A particle in a dodecomino with three partitions

· A B C D ·
E F G H I J
K L · · · ·

A to L are unit squares. Walls of zero thickness stand between D and I, between F and G and between F and L. Bound the lowest eigenvalue λ of the continuum −∇² in the lettered region, with ψ = 0 on its walls. Where is the coarse lower bound's slack?

Bounds are rounded outwards (lower ones down, upper ones up). Gaps come from the printed bounds.

Enlarging the region lowers λ, so the enclosing 6×3 box gives λ ≥ π²(1/36 + 1/9) ≥ 1.370. Rounding it into a disc of the same area 12 also lowers it (Faber–Krahn), so λ ≥ 2.4048²π/12 ≥ 1.514. Along a wall-to-wall chord of length ℓ, the kinetic energy is at least π²/ℓ² per unit probability. Summed over the axis-parallel chords through a point, 1/ℓ² is 1/16 + 1/4 = 5/16 in A, B, C, G and H; 1/4 + 1/4 = 1/2 in E, F and K; 1/16 + 1 = 17/16 in D, I and J; 1/4 + 1 = 5/4 in L. So λ ≥ 5π²/16 ≥ 3.084.

The inscribed 2×2 rectangle BCGH gives λ ≤ π²/2 ≤ 4.935. A better trial state mixes the normalized ground states of three rectangles, each extended by zero: u₁ on BCGH (2×2, level 4.935), u₂ on ABCD (4×1, level 10.49) and u₃ on GHIJ (4×1, level 10.49). Where they overlap, (∫uᵢuⱼ, ∫∇uᵢ·∇uⱼ) is (0.509, 1.58) for u₁u₂; (0.360, 1.12) for u₁u₃. These are rounded to the safe side, and ψ = 20u₁ + 3u₂ + 2u₃ has ∫ψ² ≥ 502.88 and ∫|∇ψ|² ≤ 2389.57, so λ ≤ 4.752.

Hersch's method gives each shared edge its own number p, and adds p∫ψ² over that edge to the energy on one side and −p∫ψ² on the other, which changes nothing in total. Each square then separates into intervals with these Robin coefficients at their ends (∞ at walls), and λ is at least the lowest square's level. The table gives each interval's two coefficients and its ground state, with rounded constants and coordinates measured within the square, and adds up the exact levels, each rounded down.

square | x ends: ground state | y ends: ground state | level ≥
A | (∞, −1.1): sinh(0.553x) | (1.1, ∞): sin(2.06(1−y)) | −0.31 + 4.24 = 3.93
B | (1.1, −0.1): cos(0.812x − 0.93) | (0.4, ∞): sin(1.79(1−y)) | 0.65 + 3.20 = 3.85
C | (0.1, 2.4): sin(1.19(1−x) + 0.46) | (0, ∞): cos(πy/2) | 1.42 + 2.46 = 3.88
D | (−2.4, ∞): sinh(2.36(1−x)) | (∞, ∞): sin(πy) | −5.56 + 9.86 = 4.30
E | (∞, −1.2): sinh(0.790x) | (1.5, ∞): sin(2.17(1−y)) | −0.63 + 4.72 = 4.09
F | (1.2, ∞): sin(2.09(1−x)) | (∞, −1.1): sinh(0.553y) | 4.37 − 0.31 = 4.06
G | (∞, −0.1): sin(1.50x) | (∞, −0.4): sin(1.26y) | 2.26 + 1.59 = 3.85
H | (0.1, 2.4): sin(1.19(1−x) + 0.46) | (∞, 0): sin(πy/2) | 1.42 + 2.46 = 3.88
I | (−2.4, 2.4): exp(−2.4x) | (∞, ∞): sin(πy) | −5.76 + 9.86 = 4.10
J | (−2.4, ∞): sinh(2.36(1−x)) | (∞, ∞): sin(πy) | −5.56 + 9.86 = 4.30
K | (∞, 2.4): sin(2.36x) | (∞, −1.5): sinh(1.29y) | 5.58 − 1.66 = 3.92
L | (−2.4, ∞): sinh(2.36(1−x)) | (∞, ∞): sin(πy) | −5.56 + 9.86 = 4.30

Hence λ ≥ 3.85, set by B and G. Subdividing tightens this. Each row below uses the optimal p on its grid for the lower bound, and Rayleigh–Ritz with piecewise biquadratic functions for the upper one. Graded parts grow as 1:3:5:… from both ends.

parts per side | numbers p | functions | lower | upper | gap/upper | time
1 | 12 | 25 | 3.89 | 4.40 | 12% | 8 ms
2 equal | 72 | 145 | 4.00 | 4.30 | 7.0% | 20 ms
4 equal | 336 | 673 | 4.09 | 4.26 | 4.0% | 40 ms
8 equal | 1440 | 2881 | 4.155 | 4.241 | 2.0% | 0.1 s
8 graded | 1440 | 2881 | 4.191 | 4.228 | 0.88% | 0.1 s
16 graded | 5952 | 11905 | 4.212 | 4.224 | 0.28% | 0.7 s

The certificate's 3.85 closes 67% of the gap between the chords' 3.084 and the upper bound 4.224.

With undivided squares, the best p makes all 12 levels equal, and their Lagrange multipliers act as probabilities. On the best trial state the 12 inequalities have a total slack of 4.224 − 3.89 ≈ 0.33. The shares, uncertified, are:

square | multiplier | trial probability | slack
C | 24.4% | 26.8% | 19.7%
H | 24.9% | 26.1% | 18.5%
B | 24.6% | 24.3% | 32.0%
G | 17.6% | 19.5% | 5.4%
A | 3.7% | 1.3% | 7.7%
I | 1.4% | 0.9% | 6.2%
D | 1.3% | 0.9% | 6.1%
F | 1.4% | 0.2% | 4.3%
E | 0.5% | <0.1% | 0.1%
the other three together | 0.2% | <0.1% | <0.1%